Density-matrix conditions for a square antiprism in the Hubbard model

The eight sites have one orbital each, and the 16 bonds are 1–2–…–8, 1–3, 1–7, 1–8, 2–4, 2–8, 3–5, 4–6, 5–7 and 6–8. The Hamiltonian is H = −t Σ hᵢⱼ + U Σ nᵢ↑nᵢ↓, where hᵢⱼ = Σσ (c†ᵢσ cⱼσ + h.c.) hops along a bond. Here t = 1 and U = 8, so energies are in units of t.

We bound E₀, the lowest energy of this finite lattice model with 10 electrons and any spin, by minimizing ⟨H⟩ under conditions that every two-electron density matrix obeys. The dual solutions are verified in interval arithmetic.

Bounds are rounded outwards (lower ones down, upper ones up). Gaps, gains and their percentages come from the printed numbers.

The one-electron levels are −4, −1.414 (twice), 0, 1.414 (twice) and 2 (twice), so 10 free electrons leave an open shell, with two in the two orbitals at 1.414. The best determinant found, which breaks spin symmetry with |n↑ − n↓| up to 0.77, gives E₀ ≤ 9.736 and a Lanczos vector of spin 0 over 3136 determinants gives E₀ ≤ 8.737, a correlation energy of 0.999.

Averaged over spin rotations and the 16 permutations of the sites that preserve H, the one- and two-electron density matrices have 100 distinct entries, which fix ⟨H⟩ and are tied by ⟨Σnᵢ⟩ = 10 and ⟨c†c(Σnᵢ − 10)⟩ = 0. Condition D asks for ⟨A†A⟩ ≥ 0 for every combination A of products cc, which gives blocks of 36 singlet and 28 triplet pairs. Alone, it lets all 45 electron pairs take the ground state of two electrons with the one-body terms divided by 9. That energy is at least −0.7882 for a singlet and −0.6016 for a triplet, so E₀ ≥ 45×(−0.7882) = −35.4690. This puts 8.80 electrons in one orbital.

Q does the same for c†c†, and G for c†c less a constant, with 64 charge and 64 spin operators. T1 and T2 ask for ⟨A†A + AA†⟩ ≥ 0 with A made of ccc or of c†cc, in which three-electron terms cancel; T2 has 512 spin-½ and 224 spin-3/2 operators. Symmetry splits the blocks further.

conditions | largest block | seconds | E₀ ≥ | gap/correlation energy
DQ | 12 | 0.08 | 6.762 | 198%
DG | 16 | 0.1 | 5.425 | 332%
DQG | 16 | 0.1 | 7.904 | 83%
DQG + T1 | 42 | 0.4 | 8.139 | 60%
DQG + T2 terms within a bond | 26 | 0.2 | 7.914 | 82%
DQG + T2 terms on any two sites | 44 | 0.3 | 8.006 | 73%
DQG + T1 + T2 | 128 | 3.0 | 8.390 | 35%

The optima found violate the missing conditions by these lowest eigenvalues, for A with a unit vector of coefficients over distinct products of spin orbitals.

optimum | Q (singlet, triplet) | G (charge, spin) | T1 (spin ½, 3/2) | T2 (spin ½, 3/2)
D | −3.6, −3.6 | −6.4, −35 | −3.8, −3.8 | −35, −35
DQ | imposed | −0.34, −0.28 | −0.18, −0.11 | −0.47, −0.37
DG | −0.23, −0.079 | imposed | −0.13, −0.067 | −0.25, −0.13
DQG | imposed | imposed | −0.082, −0.026 | −0.12, −0.062
DQG + T1 | imposed | imposed | imposed | −0.038, −0.027

A most violated T2 operator at the DQG optimum has 0.2%, 47.1% and 52.7% of its weight on one, two and three sites. Of the 0.486 that T1 and T2 gain together, T1 alone brings 48% and T2 within bonds 2%. Taking one block out of DQG lowers its unrounded bound by 2.109 for Q's singlets, 0.189 for G's spin block, 0.083 for Q's triplets, 0.081 for D's singlets and 0.045 for G's charge block, and by under 0.001 for D's triplets. Some of the uncertified optimal moments compare with the symmetry-averaged trial state's as follows.

moment | DQ | DQG | all five | trial state
⟨n₁↑n₁↓⟩ | 0.255 | 0.259 | 0.264 | 0.265
⟨h₁₂⟩ | 0.365 | 0.406 | 0.432 | 0.459
⟨h₁₃⟩ | 0.829 | 0.681 | 0.629 | 0.568
⟨S₁·S₂⟩ | 0.004 | 0.025 | 0.021 | 0.043
⟨S₁·S₃⟩ | −0.280 | −0.143 | −0.112 | −0.073
natural occupation 4 | 1.789 | 1.585 | 1.542 | 1.442
natural occupation 5 | 1.000 | 0.967 | 0.916 | 0.901
natural occupation 6 | 1.000 | 0.967 | 0.916 | 0.901
natural occupation 7 | 0.211 | 0.408 | 0.489 | 0.565

As the electron number N varies, the first three rungs give these lower bounds. A dash marks a correlation energy that is too small to divide by.

N | best determinant | trial spin | E₀ ≤ | DQ | DG | DQG | last gap/correlation energy
6 | −6.642 | 0 | −8.903 | −11.393 | −9.649 | −9.562 | 29%
7 | −4.554 | 1/2 | −6.523 | −10.359 | −8.234 | −8.151 | 83%
8 | −2.873 | 0 | −3.651 | −7.469 | −5.314 | −5.194 | 198%
9 | 3.502 | 1/2 | 1.944 | −1.248 | −0.561 | 0.528 | 91%
10 | 9.736 | 0 | 8.737 | 6.762 | 5.425 | 7.904 | 83%
11 | 17.172 | 3/2 | 16.895 | 15.575 | 12.513 | 16.217 | 245%
12 | 25.172 | 2 | 25.172 | 24.700 | 20.682 | 25.100 | –